The first gap of a non-separable three-dimensional optical lattice, without searching the zone

An atom in the infinite continuum has H = −(∂x² + ∂y² + ∂z²) + V, of period 2π in each coordinate, with

V = −2 C₁ − 2 C₂ − 2 C₃ + 0.6 C₄ − 0.8 C₅
C₁ = cos x
C₂ = cos y
C₃ = cos z
C₄ = cos y cos z
C₅ = cos x cos y cos z

All quantities are dimensionless, and Eₙ(k) is the nth Bloch level. Bound Δ = min E₂(k) − max E₁(k).

Bounds are rounded outwards (lower ones down, upper ones up). Percentages and bounds on Δ come from the printed numbers.

First compare with separable potentials. For factors in [−1, 1], a product falls short of 1 by at most the sum of their shortfalls, and is at most the mean of their squares. Both bounds are exact at the origin:

−1 + cos y + cos z ≤ C₄ ≤ 1/2 + (1/4) cos 2y + (1/4) cos 2z
−2 + cos x + cos y + cos z ≤ C₅ ≤ 1/2 + (1/6) cos 2x + (1/6) cos 2y + (1/6) cos 2z
V ≥ V₋ = −1 − 2 cos x − (2/15) cos 2x − 1.4 cos y − (2/15) cos 2y − 1.4 cos z − (2/15) cos 2z
V ≤ V₊ = 1.9 − 2.8 cos x − 2.8 cos y + 0.15 cos 2y − 2.8 cos z + 0.15 cos 2z

Their bands are sums of one-dimensional bands, whose edges are periodic or antiperiodic levels. Leaving out the constants:

axis | V₋: band 1 starts above | V₋: band 2 starts above | V₊: band 1 ends below
x | −1.115 | 0.627 | −1.682
y | −0.675 | 0.672 | −1.625
z | −0.675 | 0.672 | −1.625

So E₁ ≤ 1.9 − 1.682 − 1.625 − 1.625 = −3.032 and, exciting along y, E₂ ≥ −1 − 1.115 + 0.672 − 0.675 = −2.118. That proves Δ ≥ 0.914.

Next put walls at x, y, z = ±π. Every Bloch state is allowed by free (Neumann) walls, and every state within hard (Dirichlet) walls obeys any Bloch condition. So at all k, E₂ is at least the second free level N₂, and E₁ at most the first hard level D₁. The box's states separate by parity. Term by term V ≥ −(2×1 + 2×1 + 2×1 + 0.6×1 + 0.8×1) = −7.4, and subdividing the cell proves V ≥ v = −6.21.

The factor cosⁿ(x/2) vanishes on the walls, and has ⟨−∂x²⟩ = n²/(8n − 4) and ⟨cos hx⟩ = n!²/[(n − h)!(n + h)!]. The product with n = 4, 3 and 3 has kinetic energy 4/7 + 9/20 + 9/20, and ⟨C₁⟩ = 4/5, ⟨C₂⟩ = 3/4, ⟨C₃⟩ = 3/4, ⟨C₄⟩ = 9/16 and ⟨C₅⟩ = 9/20. So D₁ ≤ −3.151, which with the bound from V₋ gives Δ ≥ 1.033.

N₂ is the least of the second all-even free level and the other parities' lowest ones.

In large bases of sines and cosines, Ritz's method and a Schur complement, with V ≥ −6.21 on the omitted functions, give:

walls | first function | its energy | lowest level | second level
free | 1 | 0 | [−3.216, −3.215] | [−0.453, −0.452]
free | sin(z/2) | 1.25 | [−1.56278, −1.56277] | –
free | sin(y/2) | 1.25 | [−1.56278, −1.56277] | –
free | sin(x/2) | 1.25 | [−1.339, −1.338] | –
free | sin(y/2) sin(z/2) | 2.65 | [0.088, 0.089] | –
free | sin(x/2) sin(z/2) | 2.5 | [0.121, 0.122] | –
free | sin(x/2) sin(y/2) | 2.5 | [0.121, 0.122] | –
free | sin(x/2) sin(y/2) sin(z/2) | 4 | [1.743, 1.744] | –
hard | cos(x/2) cos(y/2) cos(z/2) | −2.2 | [−3.20177, −3.20176] | –

So N₂ ≥ −1.56278, from the sin(z/2) level, D₁ ≤ −3.20176, and Δ ≥ 1.63898. Conversely, E₂ ≤ −1.56277 at k = (0, 0, 1/2) and E₁ ≥ −3.20177 at (1/2, 1/2, 1/2), so Δ ≤ 1.63900. Reflected in the walls, a box's states are Bloch states, and here the walls lose nothing within the precision. Smaller bases, with at least one function for each level, fall short of that upper bound on Δ as follows.

kinetic energy up to | free functions | N₂ ≥ | D₁ ≤ | Δ ≥ | relative shortfall | time
1 | 11 | −5.70 | −2.19 | −3.51 | 314% | 36 ms
2.5 | 35 | −4.01 | −2.19 | −1.82 | 211% | 0.1 s
5 | 78 | −2.21 | −3.14 | 0.93 | 43% | 40 ms
10 | 184 | −1.5697 | −3.1994 | 1.6297 | 0.57% | 50 ms
20 | 471 | −1.56278 | −3.20176 | 1.63898 | 0.0012% | 89 ms

Moving one pair of walls to 0 and 2π gives N₂ ≥ −3.213 and D₁ ≤ −1.32 for x; N₂ ≥ −3.21 and D₁ ≤ −1.552 for y; N₂ ≥ −3.21 and D₁ ≤ −1.552 for z. Each of these fails to separate the bands.